Klein–Gordon levels of a spinless particle in the Tietz potential, from both sides

In the continuum in three dimensions (ħ = c = 1, unit mass), (E − V)²ψ = (1 − ∇²)ψ with V = −0.2/(r(1 + 0.02r)²). The less singular solution is taken at r = 0. Bound the lowest positive E for ℓ = 0 and ℓ = 1. Errors are relative to the binding energy 1 − E.

Bounds are rounded outwards (lower ones down, upper ones up). Errors come from the printed numbers.

In each sector, and for any φ(r), completing a square gives 1 − ∇² ≥ M = 1 + φ′ + (2ℓ + 2)φ/r − φ². A solution needs (E − V)² ≥ M somewhere, and V ≤ 0, so E ≥ inf L with L = V + √M. From above, a trial energy E < 1 is at or above the level once ⟨(E − V)²⟩ ≥ 1 + ⟨p²⟩ in some state, so any reduced radial function u gives E ≤ ⟨V⟩ + √(1 + ⟨p²⟩ − ⟨V²⟩ + ⟨V⟩²). From a simple start, and with coefficients from convex optimization, each step adds the term that does best and can be rounded and proved in interval arithmetic, with near ties going to the shorter formula. A few of the others, picked by rank, are compared with it, using unrounded and uncertified optima. The tables give L at a few radii, the lower bound's error, and the time to round and prove it. Errors are measured from the middle of a validated node count's interval.

Take ℓ = 0. As V ≥ −0.2/r, N = ½ + √(0.25 − 0.04) ≈ 0.958258 gives E ≥ N/√(N² + 0.04) ≥ 0.9789 (46%).
1. With φ = 0.1/r + 0.186, M = 0.09/r² + 0.3348/r + 0.965404 and L ≥ 0.9823, tightest at r ≈ 1.9 and ∞.
2. Adding r/(20 + r) removes 93% of the error. That gain would be 96% as large with e^(−0.05r) and 43% with r e^(−0.5r). With φ = 0.0418/r + 0.207 − 0.0362r/(20 + r), M = 0.04005276/r² + 0.3966948/r + 0.957151 − 0.10557368/(20 + r) + 0.0149868r/(20 + r) + 0.0362r/(20 + r)² − 0.00131044r²/(20 + r)² and L ≥ 0.9853, tightest at r ≈ 4.1 and ∞.
3. Adding e^(−0.1r) removes 97% of the error. That gain would be 99% as large with r e^(−0.05r) and 46% with r/√(400 + r²). With φ = 0.04175/r + 0.223 − 0.0588r/(20 + r) − 0.01871e^(−0.1r), φ′ + 2φ/r = 0.04175/r² + 0.446/r − 0.1176(30 + r)/(20 + r)² + 0.001871(r − 20)e^(−0.1r)/r and L ≥ 0.9855227, tightest at r ≈ 3.0 and 11.
4. Adding r e^(−0.2r) removes 94% of the error. That gain would be 96% as large with 1/(10 + r) and 57% with 1/(1 + r). With φ = 0.0417425/r + 0.21671 − 0.04721r/(20 + r) − 0.012687e^(−0.1r) + 0.0001609r e^(−0.2r), φ′ + 2φ/r = 0.0417425/r² + 0.43342/r − 0.09442(30 + r)/(20 + r)² + 0.0012687(r − 20)e^(−0.1r)/r + 0.00003218(15 − r)e^(−0.2r) and L ≥ 0.98553008, tightest at r ≈ 2.4 and 9.2.
A node count gives 0.985530556 < E < 0.985530557.
step | L(0.9) | L(3.1) | L(6.4) | L(12) | L(20) | error | time
1 | 0.9891 | 0.9834 | 0.9853 | 0.9861 | 0.9860 | 22% | 60 ms
2 | 0.98683 | 0.98535 | 0.98539 | 0.98568 | 0.98589 | 1.6% | 0.1 s
3 | 0.9856134 | 0.9855228 | 0.9855279 | 0.9855232 | 0.9855646 | 0.054% | 0.2 s
4 | 0.98553029 | 0.98553014 | 0.98553016 | 0.98553036 | 0.98553732 | 0.0033% | 0.5 s
u = r e^(−0.21r) has ⟨p²⟩ = 0.0441, ⟨V⟩ ≈ −0.0353762 and ⟨V²⟩ ≈ 0.0029814, so the root is about 1.0209653 and E ≤ 0.985590 (0.41%). u = r^0.95 e^(−0.197r) has ⟨p²⟩ ≈ 0.04312111, ⟨V⟩ ≈ −0.03488152 and ⟨V²⟩ ≈ 0.00309236, so the root is about 1.02041436 and E ≤ 0.9855329 (0.016%). The Schrödinger level, near 0.98655 with its rest mass, is too high by about 7.0%.

Take ℓ = 1. As V ≥ −0.2/r, N = ½ + √(2.25 − 0.04) ≈ 1.98661 gives E ≥ N/√(N² + 0.04) ≥ 0.99497 (637%).
1. With φ = 0.7/r + 0.05, M = 1.61/r² + 0.13/r + 0.9975 and L ≥ 0.998747, tightest at r ≈ 15 and ∞.
2. Adding r/(50 + r) removes 99% of the error. That gain would be 97% as large with 1/(100 + r). With φ = 0.024/r + 0.0982 − 0.06746r/(50 + r), M = 0.071424/r² + 0.3880864/r + 0.99035676 − 0.33406192/(50 + r) + 0.013249144r/(50 + r) + 0.06746r/(50 + r)² − 0.0045508516r²/(50 + r)² and L ≥ 0.9993136, tightest at r ≈ 11 and 39.
3. Adding e^(−0.01r) removes 99% of the error. That gain would be 96% as large with 1/(100 + r). With φ = 0.0135/r + 0.10933 − 0.077363r/(50 + r) − 0.009557e^(−0.01r), φ′ + 4φ/r = 0.0405/r² + 0.43732/r − 0.154726(125 + 2r)/(50 + r)² + 0.00009557(r − 400)e^(−0.01r)/r and L ≥ 0.99931725, tightest at r ≈ 26 and 64.
A node count gives 0.9993172857 < E < 0.9993172858.
step | L(8) | L(19) | L(33) | L(55) | L(100) | error | time
1 | 1.000688 | 0.998864 | 0.999258 | 0.999373 | 0.999258 | 84% | 50 ms
2 | 0.9993233 | 0.9993165 | 0.9993141 | 0.9993168 | 0.9993415 | 0.54% | 0.1 s
3 | 0.999317258 | 0.999317269 | 0.999317261 | 0.999317262 | 0.999317837 | 0.0052% | 0.3 s
u = r² e^(−0.073r) has ⟨p²⟩ = 0.005329, ⟨V⟩ ≈ −0.0033111 and ⟨V²⟩ ≈ 0.0000225, so the root is about 1.0026552 and E ≤ 0.999345 (4.1%). u = r^1.72 e^(−0.0624r) has ⟨p²⟩ ≈ 0.00530697, ⟨V⟩ ≈ −0.00331813 and ⟨V²⟩ ≈ 0.00002549, so the root is about 1.00264275 and E ≤ 0.9993247 (1.1%).

Without the node counts, the best bounds above put the step from one of these levels to the next between 0.013784 and 0.013795.